Bounds on the spin states of a linear trimer of face-sharing t₂g ions with 13 electrons

The cluster has nine orbitals and 13 electrons, with model parameters in eV:
- ions A and C: orbitals a, e and e′ at ε = 0, with a raised by 1; U = 2.5, J = 0.5
- ion B: orbitals a, e and e′ at ε = −1, with a raised by 1; U = 2.5, J = 0.5
Each atom has Σ εᵢnᵢ + U Σ nᵢ↑nᵢ↓, plus Kanamori's (U − 5J/2)nᵢnⱼ − 2J Sᵢ·Sⱼ + J(c†ᵢ↑c†ᵢ↓cⱼ↓cⱼ↑ + h.c.) for each pair of its orbitals. The hopping −t Σσ (c†ᵢσ cⱼσ + h.c.) has t = 1.4 for A(a)–B(a) and B(a)–C(a); t = −0.35 for A(e)–B(e), A(e′)–B(e′), B(e)–C(e) and B(e′)–C(e′).

E(S) is this finite model's lowest energy with total spin S, measured from 30 eV, the rounded minimum without hopping. Which spin is lowest, and how much of the Hilbert space does a proof need?

Bounds are rounded outwards (lower ones down, upper ones up, after a tiny safety margin that can shift even round values). Unless stated otherwise, differences and percentages come from the printed numbers.

Write n(s) for an atom with n electrons and spin s. The atomic multiplets used below are
- A and C: 3(3/2) at 4; 3(1/2) at 4.882; 4(1) at 9.5 and 10.5; 4(0) at 9.814 and 10.5; 5(1/2) at 16 and 17
- B: 4(1) at 5.5; 4(0) at 5.814 and 6.5; 5(1/2) at 11 and 12; 6(0) at 18.5

Sort the states of spin S into classes by the multiplet on each atom, merging classes that differ by a symmetry of the bond pattern. If a state's parts have lengths xₖ, then ⟨H⟩ ≥ Σ fₖxₖ² − 2Σ τₖₗxₖxₗ, where fₖ is class k's atomic energy and τₖₗ, for l < k, is the norm of the hopping between two classes. So this comparison matrix's lowest eigenvalue bounds E(S) from below. H also conserves the parity of the electron count in each of {A(a), B(a), C(a)}, {A(e), B(e), C(e)} and {A(e′), B(e′), C(e′)}, so each parity sector can have its own matrix, and E(S) is at least the least of their bounds. Numerically a lowest state lies in (odd, odd, odd) for S = 1/2 and 3/2 and (even, odd, even) for S = 5/2. There the matrix has 106 classes for S = 1/2, 72 classes for S = 3/2 and 13 classes for S = 5/2, of which the table lists the main ones.

class | A B C | f | τ to earlier rows, S = 1/2 | τ to earlier rows, S = 3/2 | τ to earlier rows, S = 5/2 | x² at the bound, S = 3/2 | true weight
1 | 4(1) 5(1/2) 4(1) | 0 | – | – | no such state | 0.202 | 0.357
2 | 4(1) 5(1/2) 4(0) | 1 | – | – | no such state | 0.029 | 0.039
3 | 4(1) 5(1/2) 4(1) | 9.5 + 12 + 9.5 − 30 = 1 | no such state | no such state | – | – | –
4 | 4(1) 5(1/2) 4(1) | 10.5 + 11 + 9.5 − 30 = 1 | no such state | no such state | – | – | –
5 | 5(1/2) 4(1) 4(1) | 1 | 0.429 to 1, 0.303 to 2 | 0.463 to 1, 0.303 to 2 | no such state | 0.177 | 0.094
6 | 5(1/2) 5(1/2) 3(3/2) | 1 | 0.286 to 5 | 0.495 to 5 | no such state | 0.071 | 0.029
7 | 4(1) 5(1/2) 4(0) | 1.314 | 1.66 to 5 | 1.66 to 5 | no such state | 0.087 | 0.061
8 | 4(1) 6(0) 3(3/2) | 2 | no such state | no such state | 0.606 to 3, 1.40 to 4 | – | –
9 | 5(1/2) 4(0) 4(1) | 2 | 0.350 to 1, 0.175 to 2, 0.404 to 6, 0.957 to 7 | 0.391 to 1, 0.175 to 2, 0.404 to 6, 0.957 to 7 | no such state | 0.051 | 0.034
10 | 5(1/2) 4(1) 4(1) | 2 | no such state | no such state | 1.98 to 3, 0.495 to 4 | – | –
11 | 5(1/2) 5(1/2) 3(3/2) | 2 | no such state | no such state | 1.40 to 8, 0.495 to 10 | – | –
12 | 5(1/2) 4(0) 4(1) | 2.314 | 1.91 to 1, 0.957 to 2, 0.0113 to 7 | 2.14 to 1, 0.957 to 2, 0.0113 to 7 | no such state | 0.068 | 0.122
13 | 4(1) 6(0) 3(1/2) | 2.882 | 1.93 to 1, 0.963 to 2, 0.344 to 7 | 2.15 to 1, 0.963 to 2, 0.344 to 7 | no such state | 0.061 | 0.107
14 | 5(1/2) 5(1/2) 3(1/2) | 2.882 | 1.67 to 5, 0.963 to 9, 0.350 to 13 | 1.36 to 5, 0.963 to 9, 0.350 to 13 | no such state | 0.037 | 0.021
the rest | … | … | … | … | … | 0.217 | 0.136

With their entries unrounded, the whole matrices' lowest eigenvalues are at least −3.613, −3.170 and −1.245. Next, keep all states below a cut in f. Alone they give an upper bound. Keeping their coupling to the rest, whose own block is replaced by floors from its comparison matrix, gives a lower bound. For S = 3/2 the cuts keep 12, 272, 808, 992 and 1008 of 1008 states. The last row is a verified diagonalization, and the others took 33 s in all.

method | E(1/2) | E(3/2) | E(5/2)
classes by charge alone | ≥ −4.876 | ≥ −4.693 | ≥ −3.130
classes by multiplet | ≥ −3.742 | ≥ −3.199 | ≥ −1.245
classes by multiplet and parity | ≥ −3.613 | ≥ −3.199 | ≥ −1.245
cut at 1 eV | [−3.613, 0.001] | [−3.199, 0.001] | [−1.245, 0.001]
cut at 3 eV | [−3.613, −2.210] | [−3.199, −2.558] | [−1.196, −1.106]
cut at 6 eV | [−2.609, −2.569] | [−2.803, −2.781] | [−1.196, −1.195]
cut at 10 eV | [−2.604, −2.597] | [−2.801, −2.800] | [−1.196, −1.195]
cut at 16 eV | [−2.604, −2.603] | [−2.801, −2.800] | [−1.196, −1.195]
all states | [−2.6039, −2.6038] | [−2.8010, −2.8009] | [−1.1955, −1.1954]

For S = 3/2 the multiplet bound in the sector shown misses the last row's upper end by 0.3691 eV, or 13% of |E(3/2)|, which measures the gain from hopping. Making the true state's couplings between classes all negative accounts for 15% of the unrounded slack; that part is interference around loops of classes. The ground state is a quartet, and the doublet is 197.0 to 197.2 meV higher. Given its upper bound, the rows down to the cut at 6 eV already exclude the other spins shown. Comparing the bounds by multiplet and parity with each other would wrongly favour S = 1/2.

With every hopping scaled, the bound by multiplet and parity and a numerical eigenvector give these brackets.

factor | E(1/2) | E(3/2) | E(5/2) | width/|E(3/2)|
0.25 | [−0.209, −0.197] | [−0.251, −0.239] | [−0.01547, −0.01546] | 5.0%
0.5 | [−0.934, −0.773] | [−0.967, −0.889] | [−0.06342, −0.06341] | 8.8%
1.5 | [−6.818, −4.758] | [−6.071, −5.007] | [−2.684, −2.603] | 21%
2 | [−10.258, −7.031] | [−9.026, −7.320] | [−4.150, −4.039] | 23%